Temple's bound for an excited level of Be₂Li₂H₄¹⁷⁺ as a piece of the face-centred cubic lattice

Nuclei 1–8, of charges 4, 1, 3, 1, 1, 3, 1, 4, are fixed at (0,1,0), (1,1,1), (1,2,0), (1,3,1), (2,0,1), (2,1,2), (2,2,1) and (3,2,2), in units of 0.8/√2. An electron in ℝ³, at distances r₁, …, r₈ from them, has H = −½Δ − 4/r₁ − 1/r₂ − 3/r₃ − 1/r₄ − 1/r₅ − 3/r₆ − 1/r₇ − 4/r₈ in atomic units. We enclose the lowest level E that transforms like x under Ci, about the centroid, from a trial function's mean ⟨H⟩ and variance σ².

Bounds are rounded outwards (lower ones down, upper ones up), and gaps come from the printed numbers. Each basis's ⟨H⟩ and Eckart's numerator are rounded up, and ρ and Eckart's denominator down.

The point group Ci makes the sites within {1,8}, {2,7}, {3,6} and {4,5} equivalent. The distances, which the sums use unrounded, are
site | to 1 | to 2 | to 3 | to 4 | to 5 | to 6 | to 7 | to 8 | others' charge/distance, summed
1 | 0 | 0.8 | 0.8 | 1.39 | 1.39 | 1.6 | 1.39 | 2.12 | 10.9
2 | 0.8 | 0 | 0.8 | 1.13 | 0.8 | 0.8 | 0.8 | 1.39 | 18.8
3 | 0.8 | 0.8 | 0 | 0.8 | 1.39 | 1.39 | 0.8 | 1.6 | 14.1
4 | 1.39 | 1.13 | 0.8 | 0 | 1.79 | 1.39 | 0.8 | 1.39 | 14.4

All trial functions below have E's symmetry. If ρ is at most the next level of that symmetry, then ⟨(H−E)(H−ρ)⟩ ≥ 0, so E ≥ ⟨H⟩ − σ²/(ρ − ⟨H⟩) once ⟨H⟩ < ρ. Birman–Schwinger with N Sturmian shells on each of the 8 sites and a bounded tail certifies these floors under the first three such levels:
N | lowest | second | third | time
2 | −37.6 | −32.1 | −23.5 | 20 ms
4 | −24.3 | −20.2 | −15.2 | 30 ms
6 | −21.1 | −17.9 | −14.2 | 0.1 s
8 | −20.3 | −17.3 | −14.0 | 0.8 s
9 | −20.15 | −17.10 | −13.89 | 1.6 s
So take ρ = −17.1.

As a first trial function u, add up
e^(−1.5rᵢ²) + 10e^(−12rᵢ²) for i = 1, and its negative for i = 8;
2e^(−1.5rᵢ²) for i = 2, and its negative for i = 7;
2e^(−1.5rᵢ²) + 5e^(−12rᵢ²) for i = 3, and its negative for i = 6.
With T = −½Δ and V = T − H, normalized u has ⟨T⟩ = 6.65, ⟨V⟩ = 25.51, ‖Tu‖² = 144.4, 2⟨Tu,Vu⟩ = 517.3 and ⟨V²⟩ = 806.0. So ⟨H⟩ is in [−18.86, −18.85] and σ² = ‖Hu‖² − ⟨H⟩² ≈ 144.4 − 517.3 + 806.0 − 355.7, from unrounded integrals, is at most 77.5, which gives E ≥ −18.86 − 77.5/1.75 ≥ −63.2.

Now give each site Gaussians with exponents 0.12×2.5ʲ, j = 0–32 for s, 0–16 for p, 0–7 for d and 2–5 for f, and keep their combinations of that symmetry; the interval integrals take 35 s. Temple uses the Ritz vector, and Lehmann's bound is Temple's maximized over the basis, which grows in j or in angular momentum, whichever gives the smaller σ². The split is the percentage of σ² within 0.03 of a site, from 0.03 to 0.3, and beyond 0.3 (uncertified).
basis | size | ⟨H⟩ | σ² ≤ | split | Temple | Lehmann | its gap/(−E)
s, j≤4 | 20 | −18.93 | 53.0 | 33/53/14 | −47.9 | −43.4 | 123%
s, j≤7 | 32 | −19.59 | 43.3 | 79/16/5 | −37.0 | −31.9 | 62%
s, j≤11 | 48 | −19.62 | 11.7 | 70/10/20 | −24.3 | −23.6 | 20%
s, j≤16 | 68 | −19.62 | 4.27 | 21/25/54 | −21.4 | −21.2 | 8.0%
sp, j≤16 | 272 | −19.831 | 1.01 | 81/5/14 | −20.21 | −20.17 | 1.7%
sp, j≤21 | 292 | −19.8314 | 0.282 | 32/17/51 | −19.935 | −19.926 | 0.48%
spd, j≤21 | 452 | −19.8364 | 0.0961 | 86/4/10 | −19.872 | −19.870 | 0.17%
spd, j≤26 | 472 | −19.83640 | 0.0223 | 39/17/44 | −19.8446 | −19.8436 | 0.036%
spdf, j≤26 | 584 | −19.83656 | 0.0103 | 84/6/10 | −19.8404 | −19.8401 | 0.018%
spdf, j≤32 | 608 | −19.836567 | 0.00240 | 29/28/43 | −19.83745 | −19.83723 | 0.0033%
In the last row Temple's bound is 0.00240/2.74 ≈ 0.00088 under ⟨H⟩, and beats the Sturmian floor −20.15.

Raising the top exponent from 2.7×10⁷ to 2.7×10⁹ divides σ² by 4.3 and lifts Temple's bound by 0.027, while the unrounded ⟨H⟩ moves by less than 10⁻⁹. A missing cusp costs variance in proportion to (charge × ψ)² at the site. The best ψ has |ψ| = 2.6 at {1,8}, |ψ| = 0.26 at {2,7}, |ψ| = 1.3 at {3,6} and |ψ| = 0.062 at {4,5}, which, counting every site, predicts shares of 88%, <1%, 12% and <1%; within 0.03 of the sites, the row spd, j≤21 has 88%, <1%, 12% and <1%.

Leaving out some of the 608 functions moves the two unrounded bounds as follows:
left out | ⟨H⟩ rises by | Lehmann falls by
j>11 | 0.00010 | 2.1
exponents up to 0.3 | 1.6×10⁻⁷ | 5.4×10⁻⁶
p | 0.0068 | 0.15
d | 0.0018 | 0.028
f | 0.00017 | 0.0035
those on {1,8} | 0.64 | 0.88
those on {2,7} | 0.0014 | 0.032
those on {3,6} | 0.11 | 0.16
those on {4,5} | 7.2×10⁻⁵ | 0.0019

The second level's floor from N = 4, −20.2, is under E itself and can't serve as ρ. With ρ = −17.9 from N = 6, Temple's last gap would be 0.0012 in place of 0.00088. Lehmann's method with two levels under ρ = −13.9 gives E ≥ −19.83687. Its floor for the second level of this symmetry, with the second Ritz value, puts that level in [−16.82795, −16.82762], which is [3.00861, 3.00925] above E. By Eckart's inequality, at most (⟨H⟩ − E)/(ρ − E) ≤ 0.00031/2.73 ≤ 0.00012 of the last Ritz vector's squared norm lies outside the true state. Altogether −19.83687 ≤ E ≤ −19.836567.